Band bottom of a hexagonal array of antidots with space group P6₅22

A particle in the infinite continuum has H = −∇²/(4π²) + V. The cell is spanned by two unit vectors 120° apart and a perpendicular one of length 1. With centres in fractional coordinates, V = 0.6 in balls of radius 0.14 centred at (0, 0.45, 2/3), (0, 0.55, 1/6), (0.45, 0, 0), (0.45, 0.45, 5/6), (0.55, 0, 1/2) and (0.55, 0.55, 1/3); and V = 0 elsewhere. Bound its least energy E₀.

Bounds are rounded outwards (lower ones down, upper ones up), and each term in a sum's upper bound is rounded up. Percentage widths come from the printed numbers.

The balls fill f = 6×(4π/3)×0.14³/(√3/2) ≈ 0.079633 of the cell. So ⟨V⟩ ≈ 0.0477798, its variance is σ² ≈ 0.026385, and 0 ≤ E₀ ≤ 0.04778. Wave vectors are listed in the reciprocal basis, so exp(2πi G·r) is periodic for integers G = (h, j, l), and |G|² = (4/3)[h² + hj + j² + 0.75l²]. The ground state is periodic, and every wave but the constant has kinetic energy t = |G|² ≥ 1. Temple's bound is ⟨V⟩ − σ²/(1 − ⟨V⟩) ≥ 0.0200. Capping all those t at 1 lowers H to 1 + V minus the projector on the constant. So E is a lower bound if 1 + V − E is positive, with harmonic mean at least 1. At E = 0.03044 that mean is 1/(0.079633/1.56956 + 0.920367/0.96956) ≈ 1.000002.

The Fourier coefficients are V(G) = V f F S, where F = 3(sin x − x cos x)/x³ at x = 2π|G| × radius, and S is the mean of exp(−2πi G·r) over the centres. Let w sum |V(G)|² over a set of equivalent G, so that by Parseval the w total σ². Among the first shells, it vanishes for (0, 0, 1) and (0, 0, 2). Off the constant, H ≥ t, so by the Schur complement any E below 1 with Σ w/(t − E) ≤ ⟨V⟩ − E is a lower bound. Try E = 0.04242, with F and w calculated from unrounded values:

G | count | t | x | F | S | w | w/(t − 0.04242) ≤
(1, 0, 0) | 6 | 4/3 | 1.02 | 0.901 | −0.301 | 0.0010045 | 0.000779
(1, 0, 1) | 12 | 7/3 | 1.34 | 0.831 | 0.089 − 0.155i | 0.000602 | 0.000263
(1, 1, 0) | 6 | 4 | 1.76 | 0.723 | −0.364 | 0.000950 | 0.000241
(1, 1, 1) | 12 | 5 | 1.97 | 0.663 | −0.080 + 0.046i | 0.000104 | 0.000021
(2, 0, 0) | 6 | 16/3 | 2.03 | 0.644 | 0.873 | 0.004322 | 0.000817
(1, 0, 2) | 12 | 16/3 | 2.03 | 0.644 | −0.325 − 0.563i | 0.004801 | 0.000908

The remaining 0.014602, or 55% of σ², has t ≥ 19/3 and adds at most 0.002322. The total, 0.005351, is under ⟨V⟩ − E ≥ 0.005359, so E₀ ≥ 0.04242, which beats 0.03044.

Now keep all waves below t = Λ, and write [g] for a function's matrix in them. Schur's bound subtracts ([V²] − [V]²)/(Λ − E) from [V]. Capping the kinetic energy at Λ replaces [V] by [1/(Λ + V − E)]⁻¹ − Λ + E, since a positive g is at least [1/g]⁻¹. Either way, E is a lower bound if t plus that matrix has no eigenvalue below E.

waves | Λ | Ritz (upper) | Schur | capped | width/(⟨V⟩ − E₀) | time
1 | 1 | 0.048 | 0.020 | 0.030 | 500% | 4 ms
21 | 4 | 0.0468 | 0.0407 | 0.0414 | 150% | 7 ms
59 | 19/3 | 0.0450 | 0.0428 | 0.0429 | 58% | 15 ms
145 | 12 | 0.04441 | 0.04369 | 0.04370 | 20% | 69 ms
405 | 25 | 0.04420 | 0.04397 | 0.04398 | 6.1% | 0.8 s
1057 | 44 | 0.04418 | 0.04407 | 0.04407 | 3.1% | 13 s

So 0.04407 ≤ E₀ ≤ 0.04418. The table's percentages take ⟨V⟩ − E₀ as 0.0035998. From 145 waves on, the width falls about as Λ^−1.4. The Ritz state has kinetic energy 0.0034, and 6.8% of its weight in the balls, which fill 8.0%.

Second-order perturbation theory has Σw/t ≈ 0.000753 + 0.000258 + 0.000238 + 0.000021 + 0.000810 + 0.000900, plus at most 0.002306. Its energy, in [0.04249, 0.04480], isn't placed on either side of E₀ by these bounds.

At other strengths:

V scaled by | ⟨V⟩ | capped, one wave | E₀ from 405 waves
−1 | −0.04778 | −0.09628 | [−0.05219, −0.05191]
0.25 | 0.01194 | 0.01048 | [0.011694, 0.011710]
1 | 0.04778 | 0.03044 | [0.04398, 0.04420]
4 | 0.19112 | 0.05717 | [0.1411, 0.1438]